Bounds from closed walks for the mass-imbalanced Hubbard model on a two-dimensional net with four-rings and four sites per cell at n = 1

Spin-½ electrons move on an infinite two-dimensional lattice with sites A, B, C and D in each cell. Each cell's bonds, with the far end's cell offset in brackets, are of five types:
  α: A–B, with t↑ = 1, t↓ = 0.2
  β: A–C, B–D, with t↑ = 1, t↓ = 0.2
  γ: C–D, with t↑ = 1, t↓ = 0.2
  δ: B–A(0,1), with t↑ = 1, t↓ = 0.2
  ζ: A–A(1,1), B–B(1,1), with t↑ = 2, t↓ = 0.4
Coordination numbers are 5 for A and B, and 2 for C and D.

  H = Σ_bonds [−t↑ T↑_ij − t↓ T↓_ij] + Σ_sites U d_i,

with T↑_ij = c†_i↑ c_j↑ + h.c., T↓_ij = c†_i↓ c_j↓ + h.c., n_i = n_i↑ + n_i↓ and d_i = n_i↑ n_i↓. Here U = 8. There is n = 1 electron per site, with any magnetization, and e is the ground-state energy per site. What do closed walks prove about e and ⟨d⟩?

Bounds are rounded outwards (lower ones down, upper ones up). Gaps come from the printed bounds, as does the percentage after “at least”, which is rounded down.

The Langer–Mattis bound. The lattice is bipartite, so averaging over particle–hole conjugation makes every ⟨n_iσ⟩ = ½. Then b_iσ = (2n_i,−σ − 1)c_iσ has {b, b†} = 1 and ⟨{c, b†}⟩ = 0, so c and b obey Pauli's principle as two orbitals would. Since d = (c†b + b†c)/4 + n_σ/2, H is quadratic in them apart from U/4 per site, and a level ε of the spin-up hopping matrix gives the block [[ε, 5/3], [5/3, 0]] for spin up and 0.2 times that for spin down, with U shared in the ratio of the hoppings. Filling the negative levels gives
  e ≥ 2 − avg √(0.36ε² + 4),
where avg is the mean over that matrix's spectrum. Freezing the down spins on either sublattice, with equal probability, puts the up spins in a staggered potential ±4, so
  e ≤ 2 − avg √(0.25ε² + 4).

At wave vector k the levels solve ε⁴ + (8 cos(k₁ + k₂))ε³ + (3 − 2 cos k₂ + 8 cos(2k₁ + 2k₂))ε² − (16 cos(k₁ + k₂))ε − 7 − 8 cos(2k₁ + 2k₂) = 0. Let w count the walks of j steps to each site, weighted by the product of their t. Then Σw², averaged over the start, is M_2j = avg ε^2j.
  From A (and likewise B), by j:
    1: 2 on A(−1,−1), A(1,1); 1 on B(0,−1), B, C. Σw² = 11.
    2: 11 on A; 4 on A(−2,−2), B(−1,−2), B(−1,−1), B(1,0), B(1,1), A(2,2); 2 on C(−1,−1), D, C(1,1); 1 on A(0,−1), D(0,−1), A(0,1). Σw² = 232.
    3: 40 on A(−1,−1), A(1,1); 30 on B; 29 on B(0,−1); 13 on C; 12 on 4 sites; 8 on A(−3,−3), A(3,3); 6 on 6 sites; 4 on 4 sites; 2 on C(0,−1); 1 on 3 sites. Σw² = 6101.
    4: 232 on A; 136 on B(−1,−1), B(1,1); 132 on B(−1,−2), B(1,0); 124 on A(−2,−2), A(2,2); 56 on A(0,−1), A(0,1); 46 on C(−1,−1), C(1,1); 43 on D; 32 on 4 sites; 31 on D(0,−1); 24 on 4 sites; 16 on 4 sites; 12 on D(−2,−3), D(2,1); 10 on C(−1,−2), C(1,0); 8 on 6 sites; 6 on C(−1,0), C(1,2); 2 on D(0,1); 1 on 3 sites. Σw² = 178105.
  From C (and likewise D), by j:
    1: 1 on A, D. Σw² = 2.
    2: 2 on A(−1,−1), B, C, A(1,1); 1 on B(0,−1). Σw² = 17.
    3: 13 on A; 6 on B(−1,−1), B(1,1); 4 on A(−2,−2), B(−1,−2), D, B(1,0), A(2,2); 2 on C(−1,−1), A(0,1), C(1,1); 1 on A(0,−1), D(0,−1). Σw² = 335.
    4: 46 on A(−1,−1), A(1,1); 43 on B; 31 on B(0,−1); 17 on C; 16 on B(−2,−2), B(2,2); 12 on B(−2,−3), B(2,1); 10 on A(−1,0), A(1,2); 8 on 4 sites; 6 on A(−1,−2), A(1,0); 4 on 4 sites; 2 on 3 sites; 1 on B(0,−2). Σw² = 8736.
Carried on to j = 6, this gives M_2 = (2 × 11 + 2 × 2)/4 = 6.5, M_4 = (2 × 232 + 2 × 17)/4 = 124.5, M_6 = (2 × 6101 + 2 × 335)/4 = 3218, M_8 = (2 × 178105 + 2 × 8736)/4 = 93420.5, M_10 = 2885096.5 and M_12 = 92638890.

In x = ε², the square root has negative even derivatives and positive odd ones. So Gauss's quadrature overestimates its mean, and Radau's, with an extra node at x = 0, underestimates it.
  One Gauss node, at M_2: e ≥ 2 − √(0.36 × 6.5 + 4) ≥ −0.5180.
  One Radau node, at M_4/M_2 = 249/13 with weight M_2²/M_4 = 169/498: 2 − (329/498) × 2 − (169/498)√(0.25 × 249/13 + 4) gives e ≤ −0.3273.
More nodes are zeros of the orthogonal polynomials P_(j+1) = εP_j − a_j P_(j−1), with a_j = 6.5, 329/26, 922/91, ≈8.8538, ≈10.807, ≈8.7173. Numbers marked ≈ are rounded from exact fractions, which the later steps use. An equation with ≈ has rounded coefficients, and the nodes solve the exact one. Each sum is of weight × square root, and its bound is certified from unrounded values.
  Gauss, to M_6: 7x² − 205x + 461 = 0 at 2.45450 and 26.83122; 0.83404 × 2.20989 + 0.16596 × 3.69584 ≈ 2.45650, so e ≥ −0.4565.
  Radau, to M_8: x² − 38.14x + 235.44 ≈ 0 at 7.74659 and 30.39293; 0.47585 × 2.00000 + 0.41642 × 2.43652 + 0.10773 × 3.40562 ≈ 2.33320, so e ≤ −0.3332.
  Gauss, to M_10: x³ − 48.946x² + 551.92x − 711.69 ≈ 0 at 1.47715, 14.70545 and 32.76356; 0.71945 × 2.12880 + 0.20792 × 3.04860 + 0.07263 × 3.97428 ≈ 2.45408, so e ≥ −0.4541.
  Radau, to M_12: x³ − 57.663x² + 884.4x − 2764.1 ≈ 0 at 4.18401, 19.36572 and 34.11373; 0.35333 × 2.00000 + 0.44918 × 2.24633 + 0.14352 × 2.97345 + 0.05397 × 3.53955 ≈ 2.33345, so e ≤ −0.3334.
Walks of 16, 24 or 32 steps give −0.4540 ≤ e ≤ −0.3334, in <0.1 s. By Radau's rule the lower formula is at most −0.4539.

Anderson's bound instead spreads one cell of H − μN over equivalent terms of an operator h on the sites A00 B00 C00 D00 A01 B11, numbered from 1, and takes its lowest level over all particle numbers. Sites are named by position, so B10 is site B of cell (1,0). The best weights, at μ = 4, round to
  h = −0.2 T↓_12 − 0.05 T↓_13 − 0.35 T↓_24 − 0.2 T↓_34 − 0.2 T↓_25 − 0.8 T↓_26 − T↑_12 − 0.2 T↑_13 − 1.8 T↑_24 − T↑_34 − T↑_25 − 4 T↑_26 + 12.89 d_2 + 3.11 d_6 + 2.98 d_3 + 13.02 d_4 − 6.45 n_2 − 1.55 n_6 − 1.49 n_3 − 6.51 n_4.
With 0, 1, 2, … electrons the lowest levels are about 0.00, −9.69, −15.68, −17.31, −18.753, −18.762, −18.763, −18.762, −18.753, −17.31, −15.67, −9.68, 0.00. The proved minimum gives e ≥ [−18.7626 + 4 × 4]/4 ≥ −0.6907. A separate certificate, not shown, has less rounded coefficients, and its own minimum over all particle numbers gives −0.6906.
Below, U varies, and the best bounds' gap is relative to |upper bound|. The upper bound is the better of the frozen state and a staggered Fermi sea.
U | Langer–Mattis | cluster | upper bound | gap
2 | −0.8625 | −1.2610 | −0.7369 | 17%
4 | −0.6684 | −1.0053 | −0.5101 | 31%
8 | −0.4540 | −0.6906 | −0.3334 | 36%
16 | −0.2677 | −0.4001 | −0.1903 | 41%
32 | −0.1426 | −0.2087 | −0.0997 | 43%
The cluster is better in no row. At large U the two formulas tend to −4.68/|U| and −3.25/|U|.

At U = 8, a Hartree–Fock state in a doubled cell (local spins up to 0.49, hardly any net spin, densities that differ by up to 0.18 on equivalent sites) improves the upper bound to −0.3527, so at least 16% of the gap between the two 32-step bounds lies on the upper side. Thus −0.4540 ≤ e ≤ −0.3527. The lower bound comes from walks of 32 steps, by a separate certificate that is not shown. Since e is concave in U with slope ⟨d⟩, the chord to U = 16 gives ⟨d⟩ ≥ (−0.2677 + 0.3527)/8 ≥ 0.010, and that to U = 4 gives ⟨d⟩ ≤ (−0.3527 + 0.6684)/4 ≤ 0.079. Uncertified, the lower formula's slope is 0.038, and the best trial state has 0.033.